A stack of five layers of electrons

Fermions with the Coulomb interaction fill parallel planes, each with density 1/(πr_s²) and a neutralizing background in that plane, with no tunnelling. In Hartree units, we bound the ground-state energy per particle, ε, for d = 20, 30 and 80.

Layer | Height z | Charge | r_s | Flavours | Principal masses
1 | 0 | −1 | 40 | 1 | 0.5
2 | d | −1 | 80 | 1 | 5, 20
3 | 3d | −1 | 40 | 4 | 2, 10
4 | 4d | −1 | 30 | 2 | 1
5 | 5d | −1 | 50 | 4 | 5

Bounds on ε are rounded outwards (lower ones down, upper ones up). Gaps and the trial's gain come from the printed numbers.

A layer with ν flavours has kinetic energy at least t = 1/(ν m r_s²), and its Fermi sea has the exchange energy −8/(3π√ν r_s), with m the masses' geometric mean and exchange reduced by the ellipse. From above, each layer is independently a sea, a polarized sea or a crystal (a polarized determinant of Gaussians on a triangular lattice). Let x be its share of the particles.

Layer | Share x | t | Exchange | Best state | Kinetic | Potential
1 | 900/4201 | 0.00125 | −0.0212 | crystal | 0.00296 | −0.02532
2 | 225/4201 | 0.0000156 | −0.0103 | crystal | 0.000236 | −0.01362
3 | 900/4201 | 0.0000349 | −0.0102 | crystal | 0.000983 | −0.02666
4 | 1600/4201 | 0.000556 | −0.0200 | crystal | 0.00308 | −0.03426
5 | 576/4201 | 0.0000200 | −0.00849 | crystal | 0.000577 | −0.02155
So Σxt = 0.00049 and ε ≤ −0.0257.

From below (Onsager, Lieb–Narnhofer), smear each charge of layer i, and its background, over a ball of radius Rᵢ, and let zᵢⱼ be the layers' distances. By Newton's theorem that can only lower repulsion. The smeared energy is positive, once the self-energies 3x/(5R) are added. A sheet's potential is −2πn|z|, so unsmearing the backgrounds costs xᵢ⟨|zᵢⱼ + h − h′| − zᵢⱼ⟩/r_s,j² for each ordered pair of layers, h and h′ being heights in their balls. Within a layer that's 18xR/(35r_s²). For hollow shells 3/5 and 18/35 become 1/2 and 2/3.

d = 20 | 1 | 2 | 3 | 4 | 5
R | 40 | 40 | 30 | 27 | 32
R/r_s | 1.0 | 0.50 | 0.75 | 0.90 | 0.64
self-energy | 0.00321 | 0.00080 | 0.00428 | 0.00846 | 0.00257
own background | 0.00275 | 0.00017 | 0.00207 | 0.00588 | 0.00090
The overlap 3–4 (30 + 27 > 20) costs 0.00114, 4–5 (27 + 32 > 20) costs 0.00083, 1–2 (40 + 40 > 20) costs 0.00042, 2–3 (40 + 30 > 40) costs 0.00003 and 3–5 (30 + 32 > 40) costs 0.00003. The remaining overlaps 1–3 and 2–4 together cost less than 0.00001. So ε ≥ 0.00049 − 0.01932 − 0.01177 − 0.00246, which certifies −0.0331.

d = 30 | 1 | 2 | 3 | 4 | 5
R | 41 | 46 | 34 | 29 | 37
R/r_s | 1.0 | 0.58 | 0.85 | 0.97 | 0.74
self-energy | 0.00314 | 0.00070 | 0.00378 | 0.00788 | 0.00222
own background | 0.00282 | 0.00020 | 0.00234 | 0.00631 | 0.00104
The overlap 3–4 (34 + 29 > 30) costs 0.00049, 4–5 (29 + 37 > 30) costs 0.00040 and 1–2 (41 + 46 > 30) costs 0.00026. The remaining overlaps 2–3 and 3–5 together cost less than 0.00001. So ε ≥ 0.00049 − 0.01772 − 0.01271 − 0.00116, which certifies −0.0311.

d = 80 | 1 | 2 | 3 | 4 | 5
R | 43 | 75 | 43 | 32 | 54
R/r_s | 1.1 | 0.94 | 1.1 | 1.1 | 1.1
self-energy | 0.00299 | 0.00043 | 0.00299 | 0.00714 | 0.00152
own background | 0.00296 | 0.00032 | 0.00296 | 0.00696 | 0.00152
The overlap 1–2 (43 + 75 > 80) costs 0.00001. The remaining overlap 4–5 costs less than 0.00001. So ε ≥ 0.00049 − 0.01507 − 0.01472 − 0.00002, which certifies −0.0294.

ε ≥ | d = 20 | d = 30 | d = 80
equal shells | −0.0352 (R = 24) | −0.0330 (R = 26) | −0.0313 (R = 32)
unequal shells | −0.0346 | −0.0325 | −0.0305
unequal balls | −0.0331 | −0.0311 | −0.0294
best gap/0.0262, the trial's gain over Σxt | 28% | 21% | 14%